Ising model on the simple cubic lattice, with J₁, J₃ and J₅

The infinite simple cubic lattice consists of the integer points (x, y, z), with metric R² = x² + y² + z². Each site has a spin σ = ±1, and H = Σ J σᵢσⱼ, counting each pair once, with couplings labelled by symmetry class.

class | R² | example | pairs per site
1 | 1 | (0,0,0) to (1,0,0) | 3
3 | 3 | (0,0,0) to (1,1,1) | 4
5 | 5 | (0,0,0) to (2,1,0) | 12

Bound the ground-state energy per site, E₀, for (J₁, J₃, J₅) = (5, −5, −1), (3, 3, −2), (−12, 2, 1) and (8, −2, −1).

With spatial averages C = ⟨σᵢσⱼ⟩, the energy per site is E = 3J₁C₁ + 4J₃C₃ + 12J₅C₅. An inequality that holds in every state of a small cluster can be averaged over all the cluster's symmetry images. That makes it a linear constraint on these moments in any configuration, periodic or not. Below, a, b, c, … are the values on a cluster's sites, in order, and brackets give the classes of their pairs. Each step adds a constraint that the last optimum violates, and minimizes E again. The steps were picked from a wider search, with the final certificate known.

For (5, −5, −1), E = 15C₁ − 20C₃ − 12C₅. Term by term, E ≥ −47 at the moments (C₁, C₃, C₅) = (−1, 1, 1).
On the tetrahedron a (0,1,1), b (−1,0,0), c (1,1,0), d (0,0,1) [da in class 1; ab, cd in 3; bc in 5], one of a = b, b = c, c = d, d ≠ a must fail. Their failure rates obey 2(1 − C₃)/2 + (1 − C₅)/2 + (1 + C₁)/2 ≥ 1, or L₁ = 2 + C₁ − 2C₃ − C₅ ≥ 0. It was −2 at the last optimum; now linear programming gives E ≥ −27 at (−1, 0, 1).
On the 4-site cluster a (−1,−1,0), b (0,0,0), c (1,0,0), d (0,1,0) [bc, bd in 1; ab, cd in a further class 2, with R² = 2; ac, ad in 5], ⟨(b+c+d−a)²⟩ = 4 + 4C₁ − 4C₅, so L₂ = 1 + C₁ − C₅ ≥ 0. It was −1; now E ≥ −25 at (−1, 1/2, 0).
On the tetrahedron a (1,1,0), b (0,0,1), c (0,0,0), d (1,0,0) [bc, cd, da in 1; ab in 3], one of a = b, b ≠ c, c ≠ d, d ≠ a must fail. Their failure rates obey (1 − C₃)/2 + 3(1 + C₁)/2 ≥ 1, or L₃ = 2 + 3C₁ − C₃ ≥ 0. It was −3/2; now E ≥ −47/2 at (−1/2, 1/2, 1/2).
On a (0,−1,0), b (−1,0,0), c (0,0,0), d (1,0,1), e (0,1,1) [ac, bc in 1; ab, cd, ce, de in 2; ad, be in 3; ae, bd in 5], ⟨(a+b+c−d−e)²⟩ = 5 + 4C₁ − 4C₃ − 4C₅ ≥ 1, as the sum is odd, so L₄ = 1 + C₁ − C₃ − C₅ ≥ 0. It was −1/2; now E ≥ −21 at (−1/3, 1, −1/3).
The certificate is E + 21 = L₃ + 12L₄ + 7(1 − C₃), in which no term is negative. From above, a search of periodic cells suggests σ = −1 only where y + z ≡ 0 mod 2 (2-site cell). Per cell 4 of 6, 0 of 8 and 16 of 24 pairs are antiparallel, which matches the optimum, so E₀ = −21.
Relative to the ordering energy (a uniformly random configuration’s energy minus this one’s), 21, the gap went 124%, 29%, 19%, 12%, 0, and dropping one constraint reopens it to 9.5% (L₃) or 12% (L₄). For general couplings the multipliers are J₁ + 4J₅ on L₃, −12J₅ on L₄ and 8J₅ − J₁ − 4J₃ on (1 − C₃). Varying J₃ alone, the proof holds for J₃ ≤ −13/4.

For (3, 3, −2), E = 9C₁ + 12C₃ − 24C₅. With L₁ to L₄, E ≥ −36 at (0, −1, 1).
On the tetrahedron a (1,1,0), b (0,−1,0), c (2,0,0), d (0,0,1) [da in 3; ab, bc, cd in 5], one of a = b, b = c, c = d, d ≠ a must fail. Their failure rates obey 3(1 − C₅)/2 + (1 + C₃)/2 ≥ 1, or L₅ = 2 + C₃ − 3C₅ ≥ 0. It was −2; now E ≥ −26 at (−2/3, −1, 1/3).
On the tetrahedron a (0,0,0), b (2,1,0), c (1,0,1), d (0,1,0) [da in 1; bc, cd in 3; ab in 5], one of a = b, b ≠ c, c ≠ d, d ≠ a must fail. Their failure rates obey (1 − C₅)/2 + 2(1 + C₃)/2 + (1 + C₁)/2 ≥ 1, or L₆ = 2 + C₁ + 2C₃ − C₅ ≥ 0. It was −1; now E ≥ −45/2 at (−1/2, −1/2, 1/2).
On a (0,0,0), b (1,0,0), c (2,1,0), d (2,0,1), e (0,1,1) [ab in 1; ae, bc, bd, cd in 2; be in 3; ac, ad, ce, de in 5], ⟨(a+b−c−d+e)²⟩ = 5 + 2C₁ + 2C₃ − 8C₅ ≥ 1, so L₇ = 2 + C₁ + C₃ − 4C₅ ≥ 0. It was −1; now E ≥ −35/2 at (−5/6, −1/2, 1/6).
On a (2,0,0), b (0,1,0), c (1,1,0), d (0,0,1), e (1,0,1) [bc, de in 1; ac, ae, bd, ce in 2; be, cd in 3; ab, ad in 5], ⟨(b+c+d+e−a)²⟩ = 5 + 4C₁ + 4C₃ − 4C₅ ≥ 1, so L₈ = 1 + C₁ + C₃ − C₅ ≥ 0. It was −1/2; now E ≥ −17 at (1/3, −1, 1/3).
The certificate is E + 17 = 5L₇ + 4L₈ + 3(1 + C₃). Take σ = −1 only where z ≡ 0 mod 2 (2-site cell). Per cell 2 of 6, 8 of 8 and 8 of 24 pairs are antiparallel, which matches the optimum, so E₀ = −17.
Relative to the ordering energy, 17, the gap went 112%, 53%, 32%, 2.9%, 0, and dropping one constraint reopens it to 12% (L₇) or 2.9% (L₈). The simpler choice of σ = +1 everywhere has moments (1, 1, 1), so the certificate's nonzero terms are L₈ = 2 and 1 + C₃ = 2, and it lies 4·2 + 3·2 = 14 above the lower bound.

For (−12, 2, 1), E = −36C₁ + 8C₃ + 12C₅. With L₁ to L₈, E ≥ −56 at (1, −1, −1).
On the parallelogram a (1,1,0), b (−1,0,0), c (0,0,0), d (0,1,0) [bc, cd, da in 1; ab in 5], one of a ≠ b, b = c, c = d, d = a must fail. Their failure rates obey (1 + C₅)/2 + 3(1 − C₁)/2 ≥ 1, or L₉ = 2 − 3C₁ + C₅ ≥ 0. It was −2; now E ≥ −32 at (7/9, −1, 1/3).
On the tetrahedron a (1,1,0), b (1,0,0), c (0,0,0), d (0,0,1) [ab, bc, cd in 1; da in 3], one of a = b, b = c, c = d, d ≠ a must fail. Their failure rates obey 3(1 − C₁)/2 + (1 + C₃)/2 ≥ 1, or L₁₀ = 2 − 3C₁ + C₃ ≥ 0. It was −4/3, but (1/3, −1, −1) still reaches −32.
On the tetrahedron a (−1,0,0), b (0,0,0), c (1,1,0), d (0,0,1) [ab, bd in 1; ad, bc in 2; cd in 3; ac in 5], ⟨(a−b+c+d)²⟩ = 4 − 4C₁ + 2C₃ + 2C₅, so L₁₁ = 2 − 2C₁ + C₃ + C₅ ≥ 0. It was −2/3; now E ≥ −28 at (1/2, −1/2, −1/2).
On the sites of L₄, ⟨(a+b−c+d+e)²⟩ = 5 − 4C₁ + 4C₃ + 4C₅ ≥ 1, so L₁₂ = 1 − C₁ + C₃ + C₅ ≥ 0. It was −1/2; now E ≥ −128/5 at (3/5, −1/5, −1/5).
On a (0,0,−1), b (0,−1,0), c (−1,0,0), d (0,0,0), e (1,1,0), f (1,0,1) [ad, bd, cd in 1; ab, ac, bc, de, df, ef in 2; ae, bf in 3; af, be, ce, cf in 5], ⟨(a+b+c−2d+e+f)²⟩ = 9 − 12C₁ + 4C₃ + 8C₅ ≥ 1, so L₁₃ = 2 − 3C₁ + C₃ + 2C₅ ≥ 0. It was −2/5; now E ≥ −24 at (2/3, 0, 0).
The certificate is E + 24 = 4L₉ + 4L₁₀ + 4L₁₃. Take σ = −1 only where z ≡ 0, 1 mod 4 (4-site cell). Per cell 2 of 12, 8 of 16 and 24 of 48 pairs are antiparallel, which matches the optimum, so E₀ = −24.
Relative to the ordering energy, 24, the gap went 133%, 33%, 33%, 17%, 6.7%, 0, and dropping one constraint reopens it to 17% (L₉), 17% (L₁₀) or 6.7% (L₁₃). As C₅ = −(1/2)L₁₀ + (1/2)L₁₃, any configuration within ε of E₀ has −(1/8)ε ≤ C₅ ≤ (1/8)ε.

For (8, −2, −1), E = 24C₁ − 8C₃ − 12C₅. With L₁ to L₁₃, E ≥ −20 at (−2/3, 0, 1/3).
On a (0,−1,0), b (1,0,0), c (2,0,0), d (1,1,0), e (0,0,1) [bc, bd in 1; ab, ae, be, cd in 2; de in 3; ac, ad, ce in 5], ⟨(b+c+d−a−e)²⟩ = 5 + 4C₁ − 2C₃ − 6C₅ ≥ 1, so L₁₄ = 2 + 2C₁ − C₃ − 3C₅ ≥ 0. It was −1/3; now E ≥ −244/13 at (−9/13, −1/13, 3/13).
On the sites of L₉, one of a = b, b ≠ c, c ≠ d, d ≠ a must fail. Their failure rates obey (1 − C₅)/2 + 3(1 + C₁)/2 ≥ 1, or L₁₅ = 2 + 3C₁ − C₅ ≥ 0. It was −4/13; now E ≥ −92/5 at (−3/5, 1/5, 1/5).
On the sites of L₁₃, ⟨(a+b+c+2d−e−f)²⟩ = 9 + 12C₁ − 4C₃ − 8C₅ ≥ 1, so L₁₆ = 2 + 3C₁ − C₃ − 2C₅ ≥ 0. It was −2/5; now E ≥ −16 at (−2/3, 0, 0).
The certificate is E + 16 = 2L₃ + 6L₁₆. Take σ = −1 only where 2x + 2y + z ≡ 0, 1 mod 4 (4-site cell). Per cell 10 of 12, 8 of 16 and 24 of 48 pairs are antiparallel, which matches the optimum, so E₀ = −16.
Relative to the ordering energy, 16, the gap went 25%, 17%, 15%, 0, and dropping one constraint reopens it to 25% (L₃) or 15% (L₁₆). For general couplings the multipliers are (J₁ − 4J₃ + 12J₅)/2 on L₃, J₁ + 4J₃ on L₁₅ and (−J₁ − 4J₃ − 12J₅)/2 on L₁₆. Varying J₅ alone, the proof holds for −4/3 ≤ J₅ ≤ 0. Above 0 the structure is beaten by σ = −1 only where x + y + z ≡ 0 mod 2 (2-site cell, rock-salt order), with moments (−1, −1, −1).

The searches whose results were kept took 0.04 s, with candidate clusters and inequalities already listed.